Ground-state bootstrap of a circuit of five Josephson junctions on four islands

Superconducting islands 1, 2, 3 and 4 and the ground, 0, are joined by the junctions 1–2, 1–3, 1–4 (area 2), 2–0 (area 0.5) and 3–0. A junction of the default area, 1, has capacitance C and Josephson energy 6, in units of e²/2C. A further capacitance C joins each of 1–0, 2–0, 3–0 and 4–0. H = 4nᵀc⁻¹n + V, where c is the capacitance matrix in units of C, nⱼ = −i ∂/∂φⱼ counts Cooper pairs, with no cut-off, and
  V = −3 cos φ₂ − 6 cos φ₃ − 12 cos(φ₁ − φ₄) − 6 cos(φ₁ − φ₃) − 6 cos(φ₁ − φ₂).
Bound the ground energy E₀ on both sides.

Bounds, including derived ones, are rounded outwards (lower ones down, upper ones up). Gaps and growth factors come from the printed numbers.

Here c = [5, −1, −1, −2; −1, 2.5, 0, 0; −1, 0, 3, 0; −2, 0, 0, 3], so the charging energy is (45n₁² + 36n₁n₂ + 30n₁n₃ + 60n₁n₄ + 60n₂² + 12n₂n₃ + 24n₂n₄ + 49n₃² + 20n₃n₄ + 64n₄²)/33. The ground state is invariant under (φ₁, φ₂, φ₃, φ₄) → (−φ₁, −φ₂, −φ₃, −φ₄). For an angle θ, write i[H, θ] = 2κm with [θ, m] = i, and V′ = i[m, V]. The stationarity of m sin tθ is the recursion 2κt⟨m cos tθ m⟩ = ⟨V′ sin tθ⟩ − ½κt³⟨cos tθ⟩. For instance, at t = 1:
  θ = φ₁ − φ₄: κ = 49/33, m = (15n₁ + 6n₂ + 5n₃ − 34n₄)/49, V′ = (18 sin φ₂ + 30 sin φ₃ + 588 sin(φ₁ − φ₄) + 60 sin(φ₁ − φ₃) + 54 sin(φ₁ − φ₂))/49
    ⟨m cos θ m⟩ = (19404 − 2401⟨cos(φ₁ − φ₄)⟩ + 1782⟨cos(φ₂ − φ₄)⟩ + 1980⟨cos(φ₃ − φ₄)⟩ − 594⟨cos(φ₁ + φ₂ − φ₄)⟩ − 990⟨cos(φ₁ + φ₃ − φ₄)⟩ + 990⟨cos(φ₁ − φ₃ − φ₄)⟩ + 594⟨cos(φ₁ − φ₂ − φ₄)⟩ − 19404⟨cos(2φ₁ − 2φ₄)⟩ − 1980⟨cos(2φ₁ − φ₃ − φ₄)⟩ − 1782⟨cos(2φ₁ − φ₂ − φ₄)⟩)/9604
  θ = φ₁ − φ₃: κ = 64/33, m = 0.46875n₁ + 0.1875n₂ − 0.53125n₃ + 0.3125n₄, V′ = 0.5625 sin φ₂ − 3.1875 sin φ₃ + 1.875 sin(φ₁ − φ₄) + 6 sin(φ₁ − φ₃) + 1.6875 sin(φ₁ − φ₂)
    ⟨m cos θ m⟩ = (3168 + 1683⟨cos φ₁⟩ − 1024⟨cos(φ₁ − φ₃)⟩ + 891⟨cos(φ₂ − φ₃)⟩ + 990⟨cos(φ₃ − φ₄)⟩ − 297⟨cos(φ₁ + φ₂ − φ₃)⟩ − 1683⟨cos(φ₁ − 2φ₃)⟩ + 297⟨cos(φ₁ − φ₂ − φ₃)⟩ − 990⟨cos(2φ₁ − φ₃ − φ₄)⟩ − 3168⟨cos(2φ₁ − 2φ₃)⟩ − 891⟨cos(2φ₁ − φ₂ − φ₃)⟩)/4096

For a real periodic F, H is the local energy ε = (H exp F)/exp F plus a positive form in the operators ∂ⱼ − ∂ⱼF. Take
  F = 0.8 cos φ₂ + 1.1 cos φ₃ + 1.8 cos(φ₁ − φ₄) + 0.9 cos(φ₁ − φ₃) + 0.8 cos(φ₁ − φ₂)
  ∂₁F = −1.8 sin(φ₁ − φ₄) − 0.9 sin(φ₁ − φ₃) − 0.8 sin(φ₁ − φ₂)
  ∂₂F = −0.8 sin φ₂ + 0.8 sin(φ₁ − φ₂)
  ∂₃F = −1.1 sin φ₃ + 0.9 sin(φ₁ − φ₃)
  ∂₄F = 1.8 sin(φ₁ − φ₄)
  ε = (−35245 − 12108 cos φ₁ − 10200 cos φ₂ − 28820 cos φ₃ − 61560 cos(φ₁ − φ₄) − 28080 cos(φ₁ − φ₃) − 28560 cos(φ₁ − φ₂) + 3840 cos 2φ₂ + 1056 cos(φ₂ + φ₃) − 2592 cos(φ₂ − φ₄) − 3648 cos(φ₂ − φ₃) + 5929 cos 2φ₃ − 3240 cos(φ₃ − φ₄) + 1728 cos(φ₁ + φ₂ − φ₄) + 1728 cos(φ₁ + φ₂ − φ₃) + 1980 cos(φ₁ + φ₃ − φ₄) − 1980 cos(φ₁ − φ₃ − φ₄) + 6732 cos(φ₁ − 2φ₃) + 1584 cos(φ₁ − φ₂ + φ₃) − 1728 cos(φ₁ − φ₂ − φ₄) − 3312 cos(φ₁ − φ₂ − φ₃) + 5376 cos(φ₁ − 2φ₂) + 15876 cos(2φ₁ − 2φ₄) + 3240 cos(2φ₁ − φ₃ − φ₄) + 5184 cos(2φ₁ − 2φ₃) + 2592 cos(2φ₁ − φ₂ − φ₄) + 2592 cos(2φ₁ − φ₂ − φ₃) + 4416 cos(2φ₁ − 2φ₂))/6600
A sum of squares proves ε ≥ −24.7, so E₀ ≥ −24.7.

At level L, an operator O combines products of up to L of V's exponentials, and of up to L − 1 with one nⱼ. Every state has ⟨O†O⟩ ≥ 0, and the ground state is stationary and has ⟨O†[H, O]⟩ ≥ 0 too. The least and greatest ⟨H⟩ that they allow bound E₀, by exactly checked semidefinite duals. The gap is from the lower bound to the best trial energy, relative to the zero-point energy, E₀ − min V ≈ 9.91.

L | operators | lower, from ⟨O†O⟩ alone | lower | upper | gap | seconds
1 | 15 | −23.85 | −23.73 | none | 0.065 | 0.1
2 | 99 | −23.113 | −23.0922 | −20.40 | 6.9×10⁻⁴ | 140

Trial states give E₀ ≤ −20.43 (a product state) and E₀ ≤ −23.0854 (all |nⱼ| ≤ 9). With constraints left out at level 2:

restriction | lower | distance from the best trial energy grows by
only multiples of one term's angle | −23.097 | ×1.7
no new operator uses φ₁ − φ₄ | −23.25 | ×24
no new operator uses φ₁ − φ₂ | −23.106 | ×3.0

The constraints bound other means too. The last two columns are uncertified.

mean of | certified at level 2, with ⟨H⟩ ≤ the trial energy | an optimum of ⟨O†O⟩ ≥ 0 at level 1 | product state
cos(φ₁ − φ₂) | [0.8124, 0.8149] | 0.82 | 0.76
cos(φ₁ − φ₃) | [0.8228, 0.8248] | 0.83 | 0.79

With a flux phase of π on junction 1–3 instead, level 2 and a trial state put E₀ in [−19.227, −19.203], higher by at least 3.85. The harmonic approximation min V + ½Σω, with min V ≈ −33 and ω ≈ 3.23, 5.43, 5.66, 6.38, gives −22.65, which is provably too high.